N-representability conditions along a potential curve: starting from two C–C σ bonds of the molecule CC=CCC with its C3–C4 bond stretched to 1.70 Å

We compare three geometries.
A. The molecule C₅H₁₀ (SMILES CC=CCC, with its heavy atoms numbered from the left), with its C3–C4 bond stretched from 1.50 to 1.70 Å. Bond lengths in Å: C4–C5 1.53.
B. The molecule C₅H₁₀, with its C3–C4 bond stretched from 1.50 to 2.30 Å. Bond lengths in Å: C4–C5 1.53.
C. The molecule C₅H₁₀, with its C3–C4 bond stretched from 1.50 to 3.20 Å. Bond lengths in Å: C4–C5 1.53.

We keep 4 electrons in 4 localized RHF/6-31G orbitals, and freeze the other 36. Filled in the mean field: 1 = σ(C4–C5), 2 = σ(C3–C4). Empty: 3 = σ*(C3–C4), 4 = σ*(C4–C5).

H = Σ h_pq E_pq + ½ Σ (pq|rs)(E_pq E_rs − δ_qr E_ps), where E_pq = a_p†a_q + b_p†b_q, and a and b annihilate up and down electrons. Our bounds are for this finite model, defined by these rounded integrals, with h_pq = h_qp, (pq|rs) = (qp|rs) = (rs|pq) and all others zero. Repulsion integrals under 10 were replaced by their mean field. All energies are in millihartree. H leaves out the nuclear repulsion and the frozen electrons' energy, which change with the geometry, so only the gaps can be compared between geometries. Each integral is given at A/B/C.
h11 = −2119/−2040/−1966, h22 = −1969/−1534/−1243, h33 = −1309/−1307/−1222, h44 = −1219/−1129/−1051, h12 = −125/−65/−26, h13 = 53/43/29, h14 = −157/−128/−109, h23 = 168/191/215, h24 = −41/−36/−38, h34 = 49/29/37
(11|11) = 679/682/681, (11|22) = 378/329/283, (11|33) = 400/373/350, (11|44) = 620/620/620, (22|22) = 623/487/398, (22|33) = 590/480/396, (22|44) = 382/326/278, (33|33) = 604/514/435, (33|44) = 408/374/347, (44|44) = 614/612/612
(12|12) = 15/14/14, (13|13) = 18/19/20, (14|14) = 152/152/152, (23|23) = 157/158/170, (24|24) = 16/12/11, (34|34) = 22/20/20
(11|12) = 14/0/0, (11|14) = 0/0/11, (11|23) = −97/−114/−133, (11|24) = 25/24/26, (11|34) = −10/0/0, (22|12) = 20/19/14, (22|13) = −27/−22/−14, (22|14) = 85/64/49, (22|23) = 11/21/35, (22|34) = −11/0/0, (33|12) = 15/16/12, (33|13) = −21/−17/−12, (33|14) = 98/86/76, (33|23) = 0/0/−17, (44|23) = −103/−115/−131, (44|24) = 19/19/22
(12|13) = −15/−16/−15, (12|14) = 10/13/14, (12|24) = 13/0/0, (12|34) = −15/−14/−13, (13|24) = −13/−11/−10, (13|34) = 18/17/17, (14|23) = −43/−43/−45, (23|24) = 0/0/−10, (24|34) = −17/−14/−12

We want one set of conditions that bounds the energy E of the lowest singlet well at all three geometries. Which are needed where? The variational 2-RDM (two-electron reduced density matrix) lower bound, or bootstrap, is a semidefinite program. Its unknowns are the one- and two-body moments (expectation values), and it minimizes ⟨H⟩ under conditions that the true state meets. The moments that it finds, the minimizer, need not be those of any state. They can be taken real, and averaged over spin rotations. We start with the sum rules ⟨N⟩ = 4, ⟨E_pq N⟩ = 4⟨E_pq⟩ and ⟨S²⟩ = 0, and with ⟨O†O⟩ ≥ 0 for every O that removes two electrons (the P condition), adds two (Q) or moves one (G). At each step we try further conditions, going on to larger ones, up to a limit, if none gains much. We shortlist them by their results, and from that list keep the cheapest that lowers the largest gap at least two thirds as much as the best.

For orbital 1, say, α1 = a1†a1, β1 = b1†b1, α1′ = 1 − α1, n1 = E11, and m1 = 2 − n1. Numbers are computed in floating point unless they are called proved. Proved bounds are rounded outwards. Unproved energies and gains can be off by 1 in their last digit, as we round them so that they add up. Working uses the printed numbers, an expectation value given without working uses the unrounded moments, and a 0 may be a small number rounded.

The upper bounds come from trial states. Their main configurations are given as the number of electrons in each orbital, with their weights rounded down.
At A, the lowest singlet eigenvector is at −5425.552, with 2200 97.8%, 2020 1.2%, 0202 0.71%, 1111 0.14%.
At B, the lowest singlet eigenvector is at −4743.662, with 2200 94.0%, 2020 4.9%, 0202 0.68%, 1111 0.19%, 0022 0.04%, 2110 0.02%.
At C, the lowest singlet eigenvector is at −4325.119, with 2200 82.9%, 2020 15.3%, 0202 0.60%, 2110 0.55%, 1111 0.20%, 2011 0.13%.

Step 1. P, Q and G leave gaps of 1.079, 1.437 and 1.720.

We look at A. We show a few of the moments, rounded, in units of 10⁻⁴. We mostly pick ones that differ a lot from the trial state's, or that a test below depends on.
moment | meaning | trial state | minimizer
m1m2 | holes in σ(C4–C5) times holes in σ(C3–C4) | 20 | 51
m1n3 | holes in σ(C4–C5) times electrons in σ*(C3–C4) | 22 | 51
m2n3 | holes in σ(C3–C4) times electrons in σ*(C3–C4) | 505 | 528
m2n4 | holes in σ(C3–C4) times electrons in σ*(C4–C5) | 21 | 50
n3n4 | electrons in σ*(C3–C4) times electrons in σ*(C4–C5) | 19 | 49
E32² | a pair from σ(C3–C4) to σ*(C3–C4) | −2196 | −2246
E41² | a pair from σ(C4–C5) to σ*(C4–C5) | −1700 | −1759
Against the trial state, the minimizer changes the terms of H that move no electrons by +1.07. Among the others, it saves most on moving a pair from σ(C4–C5) to σ*(C4–C5) (−0.90), then a pair from σ(C3–C4) to σ*(C3–C4) (−0.79).
With K = n3 + n4 electrons excited, ⟨K(K − 1)⟩/⟨K⟩ would be 1 for double excitations alone. It is 1.02 in the trial state and 1.19 in the minimizer, whose excitations come in larger bunches.

To find the numbered tests, we scan thousands of simple inequalities at the minimizer, and pick a few that it breaks, favouring short ones with a large estimated gain.

Erdahl's T1 condition is ⟨O†O + OO†⟩ ≥ 0 for any sum O of products of three annihilators. The three-body terms cancel.
(1) This tests the amplitude for moving two electrons from σ(C4–C5) and σ*(C3–C4) to σ(C3–C4) and σ*(C4–C5) with the T1 operators u = a1b2a4, v = a2b2a3 and w = a1b1a3, writing (u,v) for ⟨u†v + vu†⟩.
(u,u) = ⟨α1β2α4 + α1′β2′α4′⟩ = ⟨α4 + α1′β2′ − α1′α4 − β2′α4⟩ = 84 + 15 − 84 − 14 = 1
(v,v) = ⟨α2β2α3 + α2′β2′α3′⟩ = ⟨α3 + α2′β2′ − α2′α3 − β2′α3⟩ = 134 + 130 − 134 − 130 = 0
(w,w) = ⟨α1β1α3 + α1′β1′α3′⟩ = ⟨α3 + α1′β1′ − α1′α3 − β1′α3⟩ = 134 + 80 − 11 − 14 = 189
(u,v) = ⟨a1†a4†a3a2⟩ = 0
(u,w) = ⟨a4†b2†b1a3⟩ = 31
(v,w) = ⟨a2†b2†b1a1⟩ = 26
For O = 4u + 3v − w, (O,O) = 16(1) + 9(0) + 189 + 24(0) − 8(31) − 6(26) = −199, which is impossible. The trial state gives 28.2.

We look at B.
moment | meaning | trial state | minimizer
m1m2 | holes in σ(C4–C5) times holes in σ(C3–C4) | 38 | 82
m1n4 | holes in σ(C4–C5) times electrons in σ*(C4–C5) | 311 | 345
m2n4 | holes in σ(C3–C4) times electrons in σ*(C4–C5) | 38 | 82
n3n4 | electrons in σ*(C3–C4) times electrons in σ*(C4–C5) | 37 | 82
E41² | a pair from σ(C4–C5) to σ*(C4–C5) | −1698 | −1768
Against the trial state, the minimizer changes the terms of H that move no electrons by +1.42. Among the others, it saves most on moving a pair from σ(C4–C5) to σ*(C4–C5) (−1.07), then two electrons from σ(C4–C5) and σ(C3–C4) to σ*(C3–C4) and σ*(C4–C5) (−1.07), then a pair from σ(C3–C4) to σ*(C3–C4) (−0.47).

(2) This tests the amplitude for moving two electrons from σ(C4–C5) and σ*(C3–C4) to σ(C3–C4) and σ*(C4–C5) with the T1 operators u = a1b2a4, v = a2b2a3 and w = a1b1a3.
(u,u) = ⟨α1β2α4 + α1′β2′α4′⟩ = ⟨α4 + α1′β2′ − α1′α4 − β2′α4⟩ = 89 + 23 − 89 − 23 = 0
(v,v) = ⟨α2β2α3 + α2′β2′α3′⟩ = ⟨α3 + α2′β2′ − α2′α3 − β2′α3⟩ = 516 + 510 − 516 − 510 = 0
(w,w) = ⟨α1β1α3 + α1′β1′α3′⟩ = ⟨α3 + α1′β1′ − α1′α3 − β1′α3⟩ = 516 + 84 − 18 − 23 = 559
(u,v) = ⟨a1†a4†a3a2⟩ = 0
(u,w) = ⟨a4†b2†b1a3⟩ = 65
(v,w) = ⟨a2†b2†b1a1⟩ = 53
For O = 7u + 4v − w, (O,O) = 49(0) + 16(0) + 559 + 56(0) − 14(65) − 8(53) = −775, which is impossible. The trial state gives 95.

We look at C.
moment | meaning | trial state | minimizer
m1m2 | holes in σ(C4–C5) times holes in σ(C3–C4) | 74 | 154
m1n3 | holes in σ(C4–C5) times electrons in σ*(C3–C4) | 77 | 155
m1n4 | holes in σ(C4–C5) times electrons in σ*(C4–C5) | 316 | 370
n3n4 | electrons in σ*(C3–C4) times electrons in σ*(C4–C5) | 88 | 169
E41² | a pair from σ(C4–C5) to σ*(C4–C5) | −1701 | −1807
Against the trial state, the minimizer changes the terms of H that move no electrons by +1.87. Among the others, it saves most on moving a pair from σ(C4–C5) to σ*(C4–C5) (−1.62), then two electrons from σ(C4–C5) and σ(C3–C4) to σ*(C3–C4) and σ*(C4–C5) (−1.23), then a pair from σ(C4–C5) to σ*(C3–C4) (−0.73).

(3) This tests the amplitude for moving two electrons from σ(C4–C5) and σ*(C3–C4) to σ(C3–C4) and σ*(C4–C5) with the T1 operators u = a1b3a4, v = a1a3b3 and w = a2a4b4.
(u,u) = ⟨α1β3α4 + α1′β3′α4′⟩ = ⟨α1′ − α1′β3 − α1′α4 + β3α4⟩ = 95 − 40 − 94 + 47 = 8
(v,v) = ⟨α1α3β3 + α1′α3′β3′⟩ = ⟨α1′ − α1′α3 − α1′β3 + α3β3⟩ = 95 − 38 − 40 + 1567 = 1584
(w,w) = ⟨α2α4β4 + α2′α4′β4′⟩ = ⟨α2′ − α2′α4 − α2′β4 + α4β4⟩ = 1610 − 45 − 46 + 90 = 1609
(u,v) = ⟨a4†a3α1′ − a4†a3β3⟩ = 0 − (−110) = 110
(u,w) = ⟨−a2†b4†b3a1⟩ = −138
(v,w) = 0
For O = 14u − v + w, (O,O) = 196(8) + 1584 + 1609 − 28(110) + 28(−138) − 2(0) = −2183, which is impossible. The trial state gives 662. Mixing in 2183/2845 ≈ 77% of the trial state would repair it, so alone it can close at most that much of the gap.

T2 is like T1, but for products of a creator followed by two annihilators. Braces limit O to some orbitals. Three sets in braces give the orbitals for each of O's three factors. Doublet or quartet limits O to that spin.
A condition's cost is its number of Lagrange multipliers: one for an equation or inequality, and r(r + 1)/2 for each spin block with r rows, which makes 424 for P, Q and G. Its gain is the rise in the bound when we add it and solve again.
To search for good orbitals for a type of condition, we estimate the gains of many choices at one geometry, solve with up to three of the most promising, and list the best at that geometry. Other candidates may just take the orbitals of a numbered test. In all we solve with 17 conditions, and list 10.
condition | cost | gain at A | gain at B | gain at C | largest gap
(1) alone | 1 | 0.633 | 0.392 | 0.000 | 1.720
(3) alone | 1 | 0.088 | 0.149 | 0.403 | 1.317
T1 on {2,3} | 3 | 0.001 | 0.000 | 0.011 | 1.709
(2) with any coefficients | 6 | 0.756 | 0.859 | 0.452 | 1.268
T2 on {4}†{2}{2,3} | 7 | 0.032 | 0.067 | 0.018 | 1.702
doublet T2 on {1,4}†{2}{2,3} | 21 | 0.387 | 0.459 | 0.189 | 1.531
T1 on {1}{1,2}{3,4} | 24 | 0.565 | 0.583 | 0.507 | 1.213
(1) for every choice of orbitals | 24 | 0.661 | 0.405 | 0.000 | 1.720
(2) for every choice of orbitals | 24 | 0.625 | 0.825 | 0.323 | 1.397
T1 on {2}{1,4}{2,3} | 24 | 0.621 | 0.666 | 0.634 | 1.086
We keep (2) with any coefficients, and the gaps become 0.323, 0.578 and 1.268.

Step 2. The largest gap is at C.
moment | meaning | trial state | minimizer
m1m2 | holes in σ(C4–C5) times holes in σ(C3–C4) | 74 | 170
m1n3 | holes in σ(C4–C5) times electrons in σ*(C3–C4) | 77 | 169
m2n3 | holes in σ(C3–C4) times electrons in σ*(C3–C4) | 6313 | 6348
E43m2 | an electron from σ*(C3–C4) to σ*(C4–C5), times holes in σ(C3–C4) | −425 | −470
E31E42 | electrons from σ(C4–C5) to σ*(C3–C4) and from σ(C3–C4) to σ*(C4–C5) | 280 | 465

(4) This tests the amplitude for moving an electron from σ*(C3–C4) to σ*(C4–C5) with the T1 operators u = a2b2a3, v = a1b1a4 and w = a2b2a4.
(u,u) = ⟨α2β2α3 + α2′β2′α3′⟩ = ⟨α3 + α2′β2′ − α2′α3 − β2′α3⟩ = 1605 + 1573 − 1601 − 1573 = 4
(v,v) = ⟨α1β1α4 + α1′β1′α4′⟩ = ⟨α4 + α1′β1′ − α1′α4 − β1′α4⟩ = 99 + 79 − 88 − 84 = 6
(w,w) = ⟨α2β2α4 + α2′β2′α4′⟩ = ⟨α4 + α2′β2′ − α2′α4 − β2′α4⟩ = 99 + 1573 − 49 − 48 = 1575
(u,v) = 0
(u,w) = ⟨a4†a3 − a4†a3α2′ − a4†a3β2′⟩ = −124 − (−121) − (−114) = 111
(v,w) = ⟨a2†b2†b1a1⟩ = 67
For O = 12u + 6v − w, (O,O) = 144(4) + 36(6) + 1575 + 144(0) − 24(111) − 12(67) = −1101, which is impossible. The trial state gives 156.

We solve with 14 conditions, and list 7.
condition | cost | gain at A | gain at B | gain at C | largest gap
(4) alone | 1 | 0.000 | 0.000 | 0.235 | 1.033
T1 on {2}{3}{2,4} | 7 | 0.007 | 0.018 | 0.055 | 1.213
T2 on {2}†{1}{3,4} | 13 | 0.000 | 0.000 | 0.130 | 1.138
(4) for every choice of orbitals | 24 | 0.000 | 0.000 | 0.235 | 1.033
T1 on {1,2,3} | 37 | 0.031 | 0.051 | 0.139 | 1.129
T2 on {1,3,4}†{2}{2,3} | 51 | 0.002 | 0.009 | 0.301 | 0.967
T1 on {3}{1,2}{1,2,3,4} | 61 | 0.151 | 0.197 | 0.590 | 0.678
We keep T1 on {3}{1,2}{1,2,3,4}, and the gaps become 0.172, 0.381 and 0.678.

Step 3. The largest gap is at C. The unit is now 10⁻⁵.
moment | meaning | trial state | minimizer
m1m2 | holes in σ(C4–C5) times holes in σ(C3–C4) | 744 | 888
m1n3 | holes in σ(C4–C5) times electrons in σ*(C3–C4) | 772 | 936
m2n4 | holes in σ(C3–C4) times electrons in σ*(C4–C5) | 1032 | 1179
E32E42 | electrons from σ(C3–C4) to σ*(C3–C4) and from σ(C3–C4) to σ*(C4–C5) | 4775 | 5078
E41E32 | electrons from σ(C4–C5) to σ*(C4–C5) and from σ(C3–C4) to σ*(C3–C4) | 5492 | 6470

(5) This tests the amplitude for moving an electron from σ(C3–C4) to σ*(C3–C4) with the T1 operators u = b2a3a4, v = a2b2a3 and w = a3b3a4.
(u,u) = ⟨β2α3α4 + β2′α3′α4′⟩ = ⟨β2′ − β2′α3 − β2′α4 + α3α4⟩ = 281
(v,v) = ⟨α2β2α3 + α2′β2′α3′⟩ = ⟨α3 + α2′β2′ − α2′α3 − β2′α3⟩ = 84
(w,w) = ⟨α3β3α4 + α3′β3′α4′⟩ = ⟨1 − α3 − β3 − α4 + α3β3 + α3α4 + β3α4⟩ = 83121
(u,v) = ⟨−a4†a2β2′ + a4†a2α3⟩ = 125
(u,w) = ⟨b3†b2 − b3†b2α3 − b3†b2α4⟩ = −4902
(v,w) = ⟨−a4†b3†b2a2⟩ = −2539
For O = 13u + 8v + w, (O,O) = 169(281) + 64(84) + 83121 + 208(125) + 26(−4902) + 16(−2539) = −6090, which is impossible. The trial state gives 2047.

T2′ extends T2 by letting each of its two squares add its own single annihilators, on any of the same orbitals, to O. We can ask that a few orbitals have a positive reduced density matrix, with only the electron numbers and spins that the other orbitals can complete. Its higher moments are new unknowns, shared with any other condition on those orbitals.
We solve with 19 conditions, and list 9.
condition | cost | gain at A | gain at B | gain at C | largest gap
T1 on {3}{2,3}{2,4} | 16 | 0.000 | 0.000 | 0.040 | 0.638
doublet T2 on {2,4}†{2}{2,3} | 21 | 0.000 | 0.000 | 0.016 | 0.662
T1 on {3}{2,4}{2,3,4} | 22 | 0.001 | 0.002 | 0.090 | 0.588
(5) for every choice of orbitals | 24 | 0.000 | 0.000 | 0.039 | 0.639
T1 on {2,3,4} | 37 | 0.012 | 0.003 | 0.110 | 0.568
T2 on {1,4}†{2,3}{2,3} | 39 | 0.000 | 0.052 | 0.082 | 0.596
density matrix of {1,2,3} | 78 | 0.081 | 0.072 | 0.281 | 0.397
T1 on {1,3}{2,3}{1,2,4} | 130 | 0.116 | 0.263 | 0.568 | 0.118
T2′ on {2,3,4}†{1}{1,2} | 159 | 0.000 | 0.018 | 0.136 | 0.542
We keep T1 on {1,3}{2,3}{1,2,4}, and the gaps become 0.056, 0.118 and 0.110.

The non-parallelity error, the largest gap less the smallest, has gone from 0.641 to 0.062. For comparison, P, Q and G would leave 0.043, 0.063 and 0.047 with all of T1 at a cost of 220, or 0.002, 0.005 and 0.001 with all of T2′ at a cost of 2928.

For the conditions that we kept, the Lagrange multipliers write H as a constant plus terms with nonnegative expectation values (a sum-of-squares certificate, too long to print). Rounding them and the trial states, checking in exact arithmetic and rounding the result outwards proves −5425.609 ≤ E(A) ≤ −5425.551, −4743.781 ≤ E(B) ≤ −4743.662 and −4325.229 ≤ E(C) ≤ −4325.118.
Evaluating the certificate in the trial state shows where the remaining gap at B is, rounded so as to add up: 0.014 in P, 0.048 in Q, 0.050 in G and 0.006 in T1 on {1,3}{2,3}{1,2,4}. The other conditions have under 0.001 each.